Two strictly correlated electrons in an exponential cloud with a Gaussian core

In continuous three-dimensional space, two electrons have a density ρ that is the sum of a part ∝ exp(−r²), holding 0.25, and a part ∝ exp(−r), holding 1.75. Pairs at distance d repel with w = exp(−d/2)/d. V is the least mean repulsion of any plan, a joint distribution of the two positions with density ρ.

Bounds on the repulsion are rounded outwards (lower ones down, upper ones up). Gaps come from the printed numbers.

The distance is at most r₁ + r₂, with equality on opposite sides of the centre. Its mean is therefore at most ∫rρ ≈ 0.25·1.128 + 1.75·3 = 5.532, and as w is falling and convex, V ≥ w(∫rρ) ≥ 0.0113. Convexity also makes it best to match small radii with large ones, since swapping partners brings two distances closer together whenever one pair has both larger radii. With N(r) the mean number within r, the optimal plan has N(r₁) = t and N(r₂) = 2 − t, for t uniform in (0, 1). The two radii meet at r = 2.40.

To bound its energy, cut t into K equal slices. Since w is convex, a pair's mean repulsion in a slice is at least w at its mean distance (Jensen), and at most the chord of w there, drawn across all distances that the positions' ranges allow (w at the least, if they are unbounded). For K = 5, with the chords from unrounded radii:
t | inner radius | outer radius | mean distance | repulsion ≥ | ≤
0 to 0.2 | 0 to 0.908 | 5.13 to ∞ | 0.645 + 6.50 | 0.0039 | 0.0151
0.2 to 0.4 | 0.908 to 1.27 | 4.07 to 5.13 | 1.095 + 4.545 | 0.0105 | 0.0119
0.4 to 0.6 | 1.27 to 1.62 | 3.38 to 4.07 | 1.446 + 3.707 | 0.0147 | 0.0158
0.6 to 0.8 | 1.62 to 1.99 | 2.85 to 3.38 | 1.80 + 3.11 | 0.0174 | 0.0185
0.8 to 1 | 1.99 to 2.40 | 2.40 to 2.85 | 2.19 + 2.62 | 0.0187 | 0.0197

Averaging over the slices, with the last upper bound standing for V in gap/V:
K | V ≥ | V ≤ | gap/V | time
1 | 0.0113 | 0.1257 | 862% | <0.01 s
2 | 0.0125 | 0.0332 | 156% | <0.01 s
5 | 0.01304 | 0.01620 | 24% | 0.01 s
20 | 0.013257 | 0.013472 | 1.6% | 0.03 s
100 | 0.0132762 | 0.0132873 | 0.084% | 0.2 s
500 | 0.01327747 | 0.01327811 | 0.0048% | 0.8 s

The dual certificate is the Kantorovich potential u, with u′(r) = w′(r + f), where f is the partner's radius, and u(∞) = 0. Then u(r₁) + u(r₂) − w(d) is greatest on the plan, where it equals 0.0547, so V = ∫ρu − 0.0547. Uncertified values:
r | N(r) | f | w(r + f) | u(r) | u(f)
0.29 | 0.010 | 9.10 | 0.0010 | 0.0546 | 0.0010
0.52 | 0.050 | 7.04 | 0.0030 | 0.0544 | 0.0034
0.8 | 0.150 | 5.55 | 0.0066 | 0.0535 | 0.0078
1.1 | 0.302 | 4.51 | 0.0108 | 0.0518 | 0.0137
1.4 | 0.474 | 3.79 | 0.0144 | 0.0491 | 0.0199
1.6 | 0.588 | 3.42 | 0.0162 | 0.0470 | 0.0239
1.9 | 0.752 | 2.97 | 0.0180 | 0.0434 | 0.0293
2.2 | 0.905 | 2.61 | 0.0188 | 0.0395 | 0.0340
2.5 | 1.047 | 2.30 | 0.0189 | 0.0355 | 0.0381
3.1 | 1.298 | 1.81 | 0.0175 | 0.0277 | 0.0446
4.1 | 1.608 | 1.26 | 0.0128 | 0.0170 | 0.0505
5.5 | 1.845 | 0.8115 | 0.0068 | 0.0080 | 0.0534